Quantum Max Cut on a graph with 7 vertices and 10 edges

On 7 qubits, hᵢⱼ = (1 − SWAPᵢⱼ)/2 projects on a singlet. Bound the top eigenvalue λ of Σ hᵢⱼ over the 10 edges 1–2, 1–3, 2–3, 2–4, 3–4, 4–5, 4–6, 5–6, 5–7, 6–7.

Bounds are rounded outwards (lower ones down, upper ones up). Percentages come from the printed bounds, and the share of λ that the matching achieves is rounded down.

Any state's score bounds λ from below. A maximum cut, {1,4,7} | {2,3,5,6}, misses 2–3, 5–6, and scores 8/2 as a product state. Singlets on the matching 1–3, 4–6, 5–7 leave 1/4 on the other edges, and score 3 + 7/4 = 4.75.

From above, a star of d edges has Σh ≤ (d+1)/2, so the positive parts of 2⟨h⟩ − 1 form a fractional matching. Its dual, yᵢ + yⱼ ≥ 1 with y = 1/2 on every vertex, gives λ ≤ (10 + 3.5)/2 = 6.75.

Squares of Hermitian operators are nonnegative, and expand by h² = h and {hᵢⱼ, hᵢₖ} = (hᵢⱼ + hᵢₖ − hⱼₖ)/2. Images are under the 8 symmetries generated by (5 6), (2 3) and (1 7)(2 5)(3 6).
  (5 − 2(h₂₄ + h₃₄ + h₄₅ + h₄₆))² = 25 − 10(h₂₄ + h₃₄ + h₄₅ + h₄₆) − 2(h₂₃ + h₂₅ + h₂₆ + h₃₅ + h₃₆ + h₅₆), weight 3
  (3 − 2(h₁₂ + h₁₃ + h₂₃))² = 9 − 6(h₁₂ + h₁₃ + h₂₃), weight 5, 2 images
The weighted sum is ≥ 0, with constant 3×25 + 2×5×9 = 165. Dropping non-edges, each coefficient of −h should reach 30:
  1–2, 1–3, 5–7, 6–7: 5×6 = 30
  2–3, 5–6: 3×2 + 5×6 = 36
  2–4, 3–4, 4–5, 4–6: 3×10 = 30
So λ ≤ 165/30 = 5.5.

Diagonalization certifies 5.38150 ≤ λ ≤ 5.38151. Measured from the lower end, the stars are 25% off and these squares 2.2%. At level k of a hierarchy, a semidefinite program finds the best sum of squares of degree-k polynomials in Paulis or swaps:
  Pauli level 1 (7 moments): λ ≤ 7.0001, 30% off
  swap level 1 (30 moments): λ ≤ 5.3981, 0.31% off
  Pauli level 2 (30 moments): λ ≤ 5.3836, 0.039% off
  swap level 2 (50 moments, 0.2 s): λ ≤ 5.38151, <0.001% off

Uncertified ⟨h⟩ at swap level 1 (in brackets, the top eigenstate), for one edge of each symmetry class: 0.74 (0.74) on 1–2, 0.01 (0.00) on 2–3, 0.60 (0.60) on 2–4.

Total spin 7/2 scores 0. For each lower total spin S, the top eigenvalue, and its bound from swap level 1 with ⟨hS²⟩ = S(S+1)⟨h⟩ imposed:
  S = 5/2, irrep [6,1], dimension 7 − 1 = 6: x/2 ≈ 2.707, where x² − 8x + 14 = 0; bound 2.708
  S = 3/2, irrep [5,2], dimension 21 − 7 = 14: x/2 ≈ 4.240, where x³ − 14x² + 52x − 44 = 0; bound 4.363
  S = 1/2, irrep [4,3], dimension 35 − 21 = 14: x/2 ≈ 5.382, where x³ − 20x² + 118x − 200 = 0; bound 5.394
Only S = 1/2 has a bound reaching λ.

By the printed squares alone, the matching achieves 4.75/5.5 ≥ 86.3% of λ.